Ground-state conditions on ⟨X⟩ for the transverse-field Ising ferromagnet on the doubled tungsten carbide net, J = (−1, −1), h = 4

Spins 1/2 with Pauli matrices X, Y, Z sit on the infinite doubled tungsten carbide net (two copies, or layers, joined site by site). Its 3D cell has four sites (A1 to A4), and A3(−1,0,0) is A3 shifted by (−1,0,0) cells. Each cell's 14 bonds form two symmetry classes:
class 1, J₁ = −1: A1–A3, A1–A3(−1,0,0), A1–A3(0,1,0), A1–A3(0,0,1), A1–A3(−1,0,1), A1–A3(0,1,1), A2–A4, A2–A4(−1,0,0), A2–A4(0,1,0), A2–A4(0,0,1), A2–A4(−1,0,1), A2–A4(0,1,1) (in a layer, making separate nets)
class 2, J₂ = −1: A1–A2, A3–A4 (rungs, making dimers)
H = Σ J ZᵢZⱼ − h Σ Xᵢ counts each bond once, with h = 4. Bound x, the mean of ⟨X⟩ over the sites, from both sides, for every periodic state that has the least energy per site, e.

Bounds and ranges are rounded outwards (lower ends down, upper ends up). Widths and percentages come from the printed numbers.

Let z₁, z₂ be the means of ⟨ZZ⟩ over each class and x that of ⟨X⟩ over the sites. Then e = −3z₁ − 0.5 z₂ − 4x. A ground state is stationary, ⟨[H, O]⟩ = 0 for any local O. It is also stable, ⟨P†[H, P]⟩ ≥ 0, as no local operator P can lower its energy (Bratteli–Kishimoto–Robinson). Both conditions are linear in the state, so they survive averaging over symmetries.

Call A1 site 0 and its neighbours A3, A3(−1,0,0), A3(0,1,0), A3(0,0,1), A3(−1,0,1), A3(0,1,1), A2 sites 1 to 7. Then
  [H, Z₀]/2i = 4Y₀
  [H, Y₀]/2i = −4Z₀ + X₀Z₁ + X₀Z₂ + X₀Z₃ + X₀Z₄ + X₀Z₅ + X₀Z₆ + X₀Z₇
For P = aZ₀ + ibY₀, stability reads a²(4x) + 2ab(4) + b²(4x + 6z₁ + z₂) ≥ 0 for all real a and b. So x > 0 and, since |⟨ZZ⟩| ≤ 1, the determinant gives 4x² + 7x ≥ 4. That alone proves x ≥ 0.453.
Stationarity of Y₀Z₁, with equivalent strings merged, is
  x + 4⟨Y₀Y₁⟩ − 4z₁ + 2⟨X₀Z₁Z₂⟩ + ⟨X₀Z₁Z₄⟩ + 2⟨X₀Z₁Z₅⟩ + ⟨X₀Z₁Z₇⟩ = 0.

Any state bounds e from above. These repeat a unit along the given cell vectors, perhaps with commuting or disjoint gates on top, so that interval arithmetic can evaluate them on the infinite lattice.
optimized unit | repeated by | e ≤
four unentangled spins | (1,0,0) (0,1,0) (0,0,1) | −4.6428
four spins with 14 commuting gates exp(−iθSᶻSᶻ), one a bond, in local axes | (1,0,0) (0,1,0) (0,0,1) | −4.6585
one 16-site cluster | (2,2,0) (1,0,1) (0,1,1) | −4.6511
one 16-site cluster joined by four 4-site gates | (1,0,1) (1,0,−1) (0,2,0) | −4.6560

The matrix ⟨P†Q⟩ over any list of operators is positive semidefinite in every state. A ground state averaged over symmetries keeps its energy, so entries can be equated under translations and 48 point operations, and many vanish or coincide by spin symmetries and time reversal. Optimizing over the remaining entries, or moments, is a semidefinite program, whose dual certificate is verified in interval arithmetic. The list is centred on A1, with 1 included, and reach is the sum of an operator's sites' distances from the centre, in bonds. This positivity uses X, Y, Z to reach 2 (102); H's own bond strings to reach 3 (49); other Pauli strings on bonds to reach 1 (56). Stability uses X, Y, Z to reach 2 (102); bond strings to reach 1 (63). The equations come from those short products O of two listed operators whose commutator needs no new moment. Each row minimizes and maximizes x, and also e where no trial energy is assumed.
row | constraints | moments | equations | x | width, of the possible 2 | e | seconds for x
1 | positivity, and e at most the unentangled state's | 335 | 0 | 0.491 to 0.712 | 11% | ≥ −4.6811 | 0.4
2 | positivity, and e at most the best trial state's | 335 | 0 | 0.517 to 0.687 | 8.5% | ≥ −4.6811 | 0.5
3 | positivity and stationarity, with no trial state | 335 | 6 | −0.953 to 0.953 | 95% | −4.6810 to 4.6810 | 0.3
4 | row 3, and stability for P on one site | 335 | 6 | 0.568 to 0.953 | 19% | −4.6810 to −4.0074 | 0.5
5 | row 3, and stability for sums of one-site operators | 447 | 30 | 0.573 to 0.936 | 18% | −4.6774 to −4.1603 | 0.7
6 | row 5, with bond strings in those sums | 1275 | 129 | 0.586 to 0.933 | 17% | −4.6699 to −4.2152 | 4
7 | row 6 without stationarity | 1275 | 0 | 0.584 to 0.945 | 18% | −4.6731 to −4.2042 | 3
8 | row 6, and e at most the best trial state's | 1275 | 129 | 0.586 to 0.622 | 1.8% | ≥ −4.6699 | 4
9 | row 8 with longer lists | 2603 | 129 | 0.587 to 0.609 | 1.1% | ≥ −4.6669 | 60

Row 9 takes products of spins two steps apart to reach 2 (423) for positivity. The trial energy alone (row 2) leaves a window of 0.17, stability and stationarity alone (row 6) leave 0.347, and together (row 8) they leave 0.036. With no wavefunction at all, the conditions prove e ≤ −4.2152, which is weaker than even the unentangled state.

The rows' certificates aren't printed. Row 9 gives the best lower bound on e, and a trial state the best upper one. So −4.6669 ≤ e ≤ −4.6585, which is 0.0157 to 0.0241 below the unentangled state's −4.6428. Quantum Monte Carlo on 864 sites at temperature 1/10 gives an uncertified −4.6581 ± 0.0014, which is 0.0004 above the upper bound, but within its error of it.
The result is 0.587 ≤ x ≤ 0.609, from row 9. The unentangled state has 0.571, which is ruled out, and the best trial state has 0.587. Row 8 also bounds other symmetry-averaged means:
mean | proved range
z₁ | 0.620 to 0.663
z₂ | 0.610 to 0.663
ZZ on A1–A1(1,0,0) (2 steps apart) | 0.604 to 0.654
ZZ on A1–A1(0,0,1) (2 steps apart) | 0.602 to 0.655
ZZ on A1–A3(1,1,0) (3 steps apart) | 0.595 to 0.656
ZZ on A1–A2(1,0,0) (3 steps apart) | 0.593 to 0.656

At other fields, row 6 needs no trial state to give:
h | x | e | width of e's range, relative to its lower end
1 | 0.143 to 0.738 | −3.5716 to −1.3153 | 63%
2 | 0.287 to 0.823 | −3.7875 to −2.3017 | 39%
3 | 0.434 to 0.889 | −4.1517 to −3.2591 | 21%
5 | 0.739 to 0.958 | −5.3484 to −5.1786 | 3.2%
6 | 0.886 to 0.972 | −6.1876 to −6.1503 | 0.60%
8 | 0.981 to 0.985 | −8.1163 to −8.1125 | 0.047%